Cutting a C₁₄H₁₂ dianion with two hexagons into fragments: lower bounds in the Hubbard model

The neutral parent is C₁₄H₁₂, with the SMILES C=CC=C1C=C2C=CC=CC2=CC1=C. Its 14 carbons, numbered in that order, have one π orbital each, and the 15 bonds are 1–2–…–14, 4–13 and 6–11. The Hamiltonian is H = −t Σ hᵢⱼ + U Σ nᵢ↑nᵢ↓, where hᵢⱼ = Σσ (c†ᵢσ cⱼσ + h.c.) hops along a bond. Here t = 1 and U = 2, so energies are in units of t.

We bound E₀, the lowest energy of this finite lattice model with 16 π electrons, using interacting pieces of at most six atoms.

Bounds are rounded outwards (lower ones down, upper ones up, after a tiny safety margin that can shift even round values), unless marked “about”. Gaps and percentages come from the printed numbers.

From above, the best determinant found, which breaks spin symmetry with |n↑ − n↓| up to 0.08, gives −8.602 and a matrix-product state of bond dimension 200 gives E₀ ≤ −9.461, with a hopping energy of −17.0. For a lower bound, put xᵢ = nᵢ − 1 and qᵢ = xᵢ²/2. Since Σxᵢ = 2, the on-site terms equal 2Σqᵢ + 2, and any multiple μ(Σxᵢ − 2) can be subtracted. If H is cut into pieces, E₀ is at least the sum of their lowest eigenvalues, each taken over all electron numbers N and spins S (Anderson's bound).

Start with the bonds. Each term is shared equally among those of the 15 pieces that contain it. Here μ = 2.4, which leaves a constant of 6.8. Like pieces share a row.

piece | how many | N, S | energy ≥
−h₁₂ + 2q₁ + q₂ − 2.4x₁ − 1.2x₂ | 1 | 3, 1/2 | −2.110
−h₂₃ + q₂ + q₃ − 1.2(x₂ + x₃) | 4 | 3, 1/2 | −1.701
−h₃₄ + q₃ + (2/3)q₄ − 1.2x₃ − 0.8x₄ | 7 | 2, 0 | −1.653
−h₄,₁₃ + (2/3)(q₄ + q₁₃) − 0.8(x₄ + x₁₃) | 2 | 2, 0 | −1.695
−h₁₃,₁₄ + (2/3)q₁₃ + 2q₁₄ − 0.8x₁₃ − 2.4x₁₄ | 1 | 3, 1/2 | −2.037

So E₀ ≥ 6.8 − 2.110 − 4×1.701 − 7×1.653 − 2×1.695 − 2.037 = −19.112. The pieces' ground states disagree: ⟨q₂⟩ is 0.167 in {1, 2} but 0.250 in {2, 3} (the trial state has 0.188). Moving a little of a term to the piece where it contributes the higher energy raises the sum.

The next table tunes the shares, then adds a free-electron piece that spans the whole graph (its minimum is −Σ|one-electron levels|), and then lets overlapping pieces trade terms Sᵢ·Sⱼ, xᵢxⱼ and longer hops that cancel in the sum. Each entry has its own tuned μ. A piece that lies inside a larger one is dropped. A linking piece is a bond that those rings miss, with its neighbours if that makes at most six.

pieces | how many | atoms in each | equal | tuned | free piece | trades | gap/hopping energy | seconds
bonds | 15 | 2 | −18.62 | −18.34 | −12.41 | −12.41 | 17% | 1.3
stars (an atom and its neighbours) | 12 | 3–4 | −12.03 | −11.03 | −10.82 | −10.57 | 6.5% | 2.4
connected triples | 20 | 3 | −13.41 | −12.86 | −11.38 | −11.01 | 9.1% | 3.6
hexagons with linking pieces | 5 | 4–6 | −11.56 | −10.83 | −10.49 | −10.17 | 4.2% | 5.5
connected sets of four | 30 | 4 | −13.18 | −10.74 | −10.61 | −10.29 | 4.9% | 16
bonds with all their neighbours | 13 | 4–6 | −12.10 | −10.52 | −10.44 | −10.02 | 3.3% | 17

For the bonds with all their neighbours, the three steps remove 60%, 3% and 16% of the equal shares' gap. Without the free piece, the tuned bonds do worse than simply dropping U, which gives about −17.84.

Here is a whole certificate on the hexagons with linking pieces, with the shares from the column “free piece” rounded. Here μ = 0.85, which leaves a constant of 3.7. A piece's slack is its mean in the trial state less its bound.

piece | copies | N, S | energy ≥ | slack
−h₁₂ − 0.85h₂₃ − 0.45h₃₄ + 2q₁ + 1.95q₂ + 1.65q₃ + 0.35q₄ − 0.85x₁ − 0.75x₂ − 0.6x₃ − 0.2x₄ | 1 | 5, 1/2 | −2.223 | 0.059
−0.05h₂₃ − 0.3h₃₄ − 0.25h₄₅ − 0.15h₄,₁₃ + 0.05q₂ + 0.35q₃ + 1.05q₄ + 0.3q₅ − 0.05(x₂ + x₅) − 0.15x₃ − 0.25x₄ | 1 | 6, 1 | −0.601 | 0.087
−0.35h₄₅ − 0.15h₄,₁₃ − 0.4(h₅₆ + h₁₁,₁₂) − 0.25h₆,₁₁ − 0.2h₁₂,₁₃ + 0.45q₄ + 1.7q₅ + 0.8q₆ + 0.85q₁₁ + 1.5q₁₂ + 0.25q₁₃ − 0.2x₄ − 0.6(x₅ + x₁₂) − 0.25x₆ − 0.3x₁₁ − 0.1x₁₃ | 1 | 7, 1/2 | −1.360 | 0.329
−0.4h₄,₁₃ − 0.5h₁₂,₁₃ − 0.8h₁₃,₁₄ + 0.15q₄ + 0.5q₁₂ + 1.75q₁₃ + 2q₁₄ + 0.05x₄ − 0.05x₁₂ − 0.55x₁₃ − 0.75x₁₄ | 1 | 4, 0 | −1.386 | 0.100
−0.55(h₆₇ + h₁₀,₁₁) − 0.3h₆,₁₁ − 0.85(h₇₈ + h₉,₁₀) − 0.9h₈₉ + 1.2q₆ + 2(q₇ + q₈ + q₉ + q₁₀) + 1.15q₁₁ − 0.4x₆ − 0.75(x₇ + x₉ + x₁₀) − 0.8x₈ − 0.35x₁₁ | 1 | 7, 1/2 | −3.261 | 0.204
−0.1(h₂₃ + h₈₉) − 0.25h₃₄ − 0.4h₄₅ − 0.3(h₄,₁₃ + h₁₂,₁₃) − 0.6(h₅₆ + h₁₁,₁₂) − 0.45(h₆₇ + h₆,₁₁ + h₁₀,₁₁) − 0.15(h₇₈ + h₉,₁₀) − 0.2h₁₃,₁₄ − 0.05(x₂ + x₈) − 0.1(x₃ + x₇ + x₉ + x₁₀ + x₁₄) − 0.25x₄ − 0.2(x₅ + x₆ + x₁₁ + x₁₂ + x₁₃) | 1 | free | −5.415 | 0.306

So E₀ ≥ 3.7 − 2.223 − 0.601 − 1.360 − 1.386 − 3.261 − 5.415 = −10.546. The slacks add up to 1.085, which is this certificate's gap, and 30% of that lies in the piece on {4, 5, 6, 11, 12, 13}. The best entry in the table of all the cuts gives −10.02 ≤ E₀ ≤ −9.461.